A correlation in the Ising antiferromagnet on the Lieb lattice

The infinite Lieb lattice has sites A, B and C in each cell (x,y). The bonds are A–B, A–B(−1,0), A–C, A–C(0,−1) and their translates, where a bare letter means cell 0. Each site has a spin + or −, and δᵢⱼ is 1 for equal spins and 0 otherwise. The Boltzmann weight has a factor (2/3)^δᵢⱼ for each bond. Up to a shift of the energy's zero, that is H = −ΣJσᵢσⱼ with βJ = −0.203. Bound ⟨δᵢⱼ⟩ on sites A and B(−1,0), averaged over the lattice's symmetries, in any periodic Gibbs state.

Bounds are rounded outwards (lower ones down, upper ones up), and the gaps between them come from the printed numbers.

Averaging over lattice symmetries and reversing all spins keeps a state Gibbs. In a Gibbs state any finite set of free sites has Boltzmann probabilities given its boundary (the Dobrushin–Lanford–Ruelle equations), but the boundary's distribution is unknown. So any quantity's average lies between its least and greatest conditional mean, and terms that average to zero by symmetry may be added to it first. The tables give these conditional means, with one boundary state for each distinct row of means, and in each ⟨X⟩ is the wanted average.

Let site 0 = B be free, with the boundary 1 = A, 2 = A(1,0). Take X = (δ₀₁ + δ₀₂)/2.
boundary | odds +:− | X
++ | 4:9 | 4/13
+− | 1:1 | 1/2
X is least at ++, so ⟨X⟩ ≥ 4/13. X is greatest at +−, so ⟨X⟩ ≤ 1/2.

Let sites 0 = B(−1,0) and 1 = A be free, with the boundary 2 = A(−1,0), 3 = B, 4 = C, 5 = C(0,−1). Take X = δ₀₁ and Y = (δ₀₂ + δ₁₃ + δ₁₄ + δ₁₅)/4. By symmetry ⟨X⟩ = ⟨Y⟩.
boundary | odds ++:+−:−+:−− | X | Y | X + (1/5)(X − Y) | X − (4/23)(X − Y)
++++ | 16:81:36:81 | 97/214 | 253/856 | 0.485 | 0.426
+++− | 4:9:9:9 | 13/31 | 57/124 | 0.411 | 304/713
++−− | 4:4:9:4 | 8/21 | 37/84 | 31/84 | 0.391
+−−− | 36:16:81:16 | 52/149 | 37/149 | 0.3691 | 0.331
X + (1/5)(X − Y) is least at ++−−, so ⟨X⟩ ≥ 31/84. X − (4/23)(X − Y) is greatest at +++−, so ⟨X⟩ ≤ 304/713.

Let sites 0 = C(0,−1), 1 = B(−1,0) and 2 = A be free, with the boundary 3 = A(0,−1), 4 = A(−1,0), 5 = B, 6 = C. Take X = (δ₀₂ + δ₁₂)/2, Y = δ₀₁ and V = (δ₀₅ + δ₁₆)/2. By symmetry ⟨Y⟩ = ⟨V⟩.
boundary | odds +++:++−:+−+:+−−:−++:−+−:−−+:−−− | X | Y | V | X − (4/17)(Y − V) | X − (3/19)(Y − V)
++++ | 16:81:36:81:36:81:81:81 | 214/493 | 259/493 | 214/493 | 0.413 | 3931/9367
+++− | 16:36:36:36:36:36:81:36 | 124/313 | 169/313 | 1/2 | 0.387 | 0.390
++−− | 16:16:36:16:36:16:81:16 | 84/233 | 129/233 | 149/233 | 1508/3961 | 0.374
+−++ | 16:81:16:36:36:81:36:36 | 21/52 | 1/2 | 363/676 | 0.413 | 0.410
+−+− | 4:9:4:4:9:9:9:4 | 21/52 | 1/2 | 21/52 | 0.381 | 0.389
+−−+ | 4:9:4:4:9:9:9:4 | 21/52 | 1/2 | 31/52 | 0.426 | 0.419
X − (4/17)(Y − V) is least at ++−−, so ⟨X⟩ ≥ 1508/3961. X − (3/19)(Y − V) is greatest at ++++, so ⟨X⟩ ≤ 3931/9367.

Using every such identity gives a linear program for the boundary states' probabilities. Each row below adds one set of free sites, which replaces any that it contains. Gaps are relative to |⟨δᵢⱼ⟩ − 1/2|, the distance from random states, which is 0.100 at the last row's midpoint.
region added | unknowns | ⟨δᵢⱼ⟩ ≥ | ⟨δᵢⱼ⟩ ≤ | gap | time
each single site | 6 | 0.307 | 0.500 | 193% | <0.01 s
B(−1,0), A | 6 | 0.369 | 0.427 | 58% | <0.01 s
B(−1,0), A, B | 5 | 0.376 | 0.420 | 44% | <0.01 s
C(0,−1), B(−1,0), A | 11 | 0.388 | 0.409 | 21% | <0.01 s
C(0,−1), B(−1,0), A, B | 6 | 0.388 | 0.404 | 16% | <0.01 s
C(0,−1), B(−1,0), A, B, C | 4 | 0.388 | 0.404 | 16% | <0.01 s
C(0,−1), B(−1,0), A, B, C, A(0,1) | 20 | 0.3977 | 0.4016 | 3.9% | 0.02 s
B(−1,0), A, B, C, B(−1,1), A(0,1), B(0,1) | 34 | 0.3987 | 0.4011 | 2.4% | 0.04 s
C(0,−1), B(−1,0), A, B, C, B(−1,1), A(0,1), B(0,1) | 20 | 0.3992 | 0.4008 | 1.6% | 0.05 s
C(0,−1), B(−1,0), A, B, C, B(−1,1), A(0,1), B(0,1), C(0,1) | 14 | 0.39950 | 0.40043 | 0.93% | 0.04 s

In row 10, the range is [0.3986, 0.4014] from one region and its own symmetries alone, the same with identities between single sites and [0.3995, 0.4005] with those between pairs. With the weight (2/3)^(δᵢⱼ) changed to w^(δᵢⱼ), row 10 gives [0.2019, 0.2732] at w = 1/3, [0.3265, 0.3378] at w = 1/2, [0.4444, 0.4445] at w = 4/5 and [0.4666, 0.4667] at w = 7/8.